XY network of seven spins with a uniform cavity mode

With Pauli matrices X, Y, Z, and no cut-off on the quanta, whose energy is the unit,
H = h + a†a + gV(a + a†), g = 0.2,
h = 0.25(X₁ + X₂ + X₃ + X₄ + X₅ + X₆ + X₇) + 0.25(X₁X₂ + Y₁Y₂ + X₂X₃ + Y₂Y₃ + X₂X₄ + Y₂Y₄ + X₂X₆ + Y₂Y₆ + X₃X₄ + Y₃Y₄ + X₄X₅ + Y₄Y₅ + X₄X₆ + Y₄Y₆ + X₆X₇ + Y₆Y₇),
V = X₁ + X₂ + X₃ + X₄ + X₅ + X₆ + X₇.
Enclose the lowest energy E.

Bounds are rounded outwards (lower ones down, upper ones up). Gaps come from the printed numbers.

h has the lowest level −2.274. With |A|² = A†A, dropping |a + gV|² leaves h − 0.04V² ≥ −2.618, where
V² = 7 + 2(X₁X₂ + X₁X₃ + X₁X₄ + X₁X₅ + X₁X₆ + X₁X₇ + X₂X₃ + X₂X₄ + X₂X₅ + X₂X₆ + X₂X₇ + X₃X₄ + X₃X₅ + X₃X₆ + X₃X₇ + X₄X₅ + X₄X₆ + X₄X₇ + X₅X₆ + X₅X₇ + X₆X₇).
The bound ignores the commutators
C = [h, V] = −0.5i(Y₁Z₂ + Z₁Y₂ + Y₂Z₃ + Z₂Y₃ + Y₂Z₄ + Z₂Y₄ + Y₂Z₆ + Z₂Y₆ + Y₃Z₄ + Z₃Y₄ + Y₄Z₅ + Z₄Y₅ + Y₄Z₆ + Z₄Y₆ + Y₆Z₇ + Z₆Y₇),
D = [V, C] = −2(Y₁Y₂ − Z₁Z₂ + Y₂Y₃ − Z₂Z₃ + Y₂Y₄ − Z₂Z₄ + Y₂Y₆ − Z₂Z₆ + Y₃Y₄ − Z₃Z₄ + Y₄Y₅ − Z₄Z₅ + Y₄Y₆ − Z₄Z₆ + Y₆Y₇ − Z₆Z₇),
C†C = 4 + 0.5(X₁X₂ + Y₁Y₃ + Z₁Z₃ + Y₁Y₄ + Z₁Z₄ + Y₁Y₆ + Z₁Z₆ + X₂X₃ + Y₂Y₃ + Z₂Z₃ + X₂X₄ + Y₂Y₅ + Z₂Z₅ + X₂X₆ + Y₂Y₆ + Z₂Z₆ + Y₂Y₇ + Z₂Z₇ + X₃X₄ + Y₃Y₄ + Z₃Z₄ + Y₃Y₅ + Z₃Z₅ + X₄X₅ + X₄X₆ + Y₄Y₆ + Z₄Z₆ + Y₄Y₇ + Z₄Z₇ + Y₅Y₆ + Z₅Z₆ + X₆X₇) + Y₂Y₄ + Z₂Z₄ + Y₃Y₆ + Z₃Z₆ + 0.5(Y₁Z₂Y₃Z₄ + Y₁Z₂Z₃Y₄ + Z₁Y₂Y₃Z₄ + Z₁Y₂Z₃Y₄ + Y₁Z₂Y₄Z₅ + Y₁Z₂Z₄Y₅ + Z₁Y₂Y₄Z₅ + Z₁Y₂Z₄Y₅ + Y₁Z₂Y₄Z₆ + Y₁Z₂Z₄Y₆ + Z₁Y₂Y₄Z₆ + Z₁Y₂Z₄Y₆ + Y₁Z₂Y₆Z₇ + Y₁Z₂Z₆Y₇ + Z₁Y₂Y₆Z₇ + Z₁Y₂Z₆Y₇ + Y₂Z₃Y₄Z₅ + Y₂Z₃Z₄Y₅ + Z₂Y₃Y₄Z₅ + Z₂Y₃Z₄Y₅ + Y₂Y₃Z₄Z₆ + Y₂Z₃Z₄Y₆ + Z₂Y₃Y₄Z₆ + Z₂Z₃Y₄Y₆ + Y₂Z₃Y₆Z₇ + Y₂Z₃Z₆Y₇ + Z₂Y₃Y₆Z₇ + Z₂Y₃Z₆Y₇ + Y₂Y₄Z₅Z₆ + Y₂Z₄Y₅Z₆ + Z₂Y₄Z₅Y₆ + Z₂Z₄Y₅Y₆ + Y₂Z₄Y₆Z₇ + Y₂Z₄Z₆Y₇ + Z₂Y₄Y₆Z₇ + Z₂Y₄Z₆Y₇ + Y₃Z₄Y₆Z₇ + Y₃Z₄Z₆Y₇ + Z₃Y₄Y₆Z₇ + Z₃Y₄Z₆Y₇ + Y₄Z₅Y₆Z₇ + Y₄Z₅Z₆Y₇ + Z₄Y₅Y₆Z₇ + Z₄Y₅Z₆Y₇) + Y₂Z₃Y₄Z₆ + Z₂Y₃Z₄Y₆.

Eigenstates have ⟨[H, Va]⟩ = ⟨(C − V)a − gV²⟩ = 0. Adding cg times this and its adjoint turns the square into |a + g(1 − c)V − gcC|², and leaves h − g²[(1 + c²)V² − c(1 − c)D + c²C†C]. Its lowest level, a lower bound on E for any c, is at least −2.616 at c = 0.02, −2.615 at 0.03, −2.614 at 0.05, −2.618 at 0.1 and −2.627 at 0.15 (near the best of eleven values tried, 60 ms in all). For c = 0.05 the operator is
h − 0.0401V² + 0.0019D − 0.0001C†C.

The adiabatic bound works with the coordinate q = (a + a†)/2 instead. The zero-point energy of an oscillator of frequency κ gives a†a ≥ (1 − κ²)q² − (1 − κ)/2, and what is left can be minimized at each q. The lowest level of h + 0.4qV is concave in q, so it lies above its chords, and its slope is at most 2.8 in size. At q = −1.6, −1.4, …, 1.6 it is at least −2.667, −2.44, −2.235, −2.152, −2.074, −2.022, −2.093, −2.172, −2.274, −2.496, −2.725, −2.957, −3.203, −3.595, −3.988, −4.383, −4.778. With κ = 0.25 the worst piece is −1.63 − 1.965q + 0.9375q² − 0.375, at q ≈ 1.048, so E ≥ −3.035. A finer and wider grid gives −3.034 at κ = 0.25, and a coherent state at q = 0.6 gives E ≤ −2.596.

Ritz gives −2.530 with 1 quantum, −2.589 with 2 and −2.60191 with 4. From below, E ≥ x if every 128×128 pivot Fₙ = h + n − x − (n + 1)g²VFₙ₊₁⁻¹V is positive, where a completed square shows Fₙ ≥ n/2 for large n. With that and Ritz at 19 quanta, E is in [−2.6020666, −2.6020665] (0.5 s). Relative to the shift from h's level (≈ 0.328) the gaps are 4.9% (square), 3.6% (commutator) and 132% (adiabatic).

uncertified means | h | V² | D | C†C
lowest level at c = 0 | −2.27 | 8.76 | 2.67 | 2.93
at c = 0.05 | −2.27 | 8.77 | 2.56 | 2.89
Ritz state, with ⟨a†a⟩ ≈ 0.34 | −2.26 | 8.80 | 2.09 | 2.80

As g varies, with the lower bounds on the left:
g | square | commutator (c) | adiabatic (κ) | E | coherent state
0.05 | −2.295 | −2.295 (0.1) | −2.417 (0.85) | [−2.294, −2.293] | −2.292
0.1 | −2.359 | −2.357 (0.1) | −2.577 (0.7) | [−2.354, −2.353] | −2.349
0.15 | −2.466 | −2.463 (0.1) | −2.756 (0.6) | [−2.456, −2.455] | −2.449
0.2 | −2.618 | −2.614 (0.05) | −3.034 (0.25) | [−2.603, −2.602] | −2.596
0.3 | −4.334 | −4.324 (0.05) | −4.762 (0.05) | [−4.285, −4.284] | −4.274
0.4 | −7.678 | −7.673 (0.02) | −8.145 (0.05) | [−7.653, −7.652] | −7.650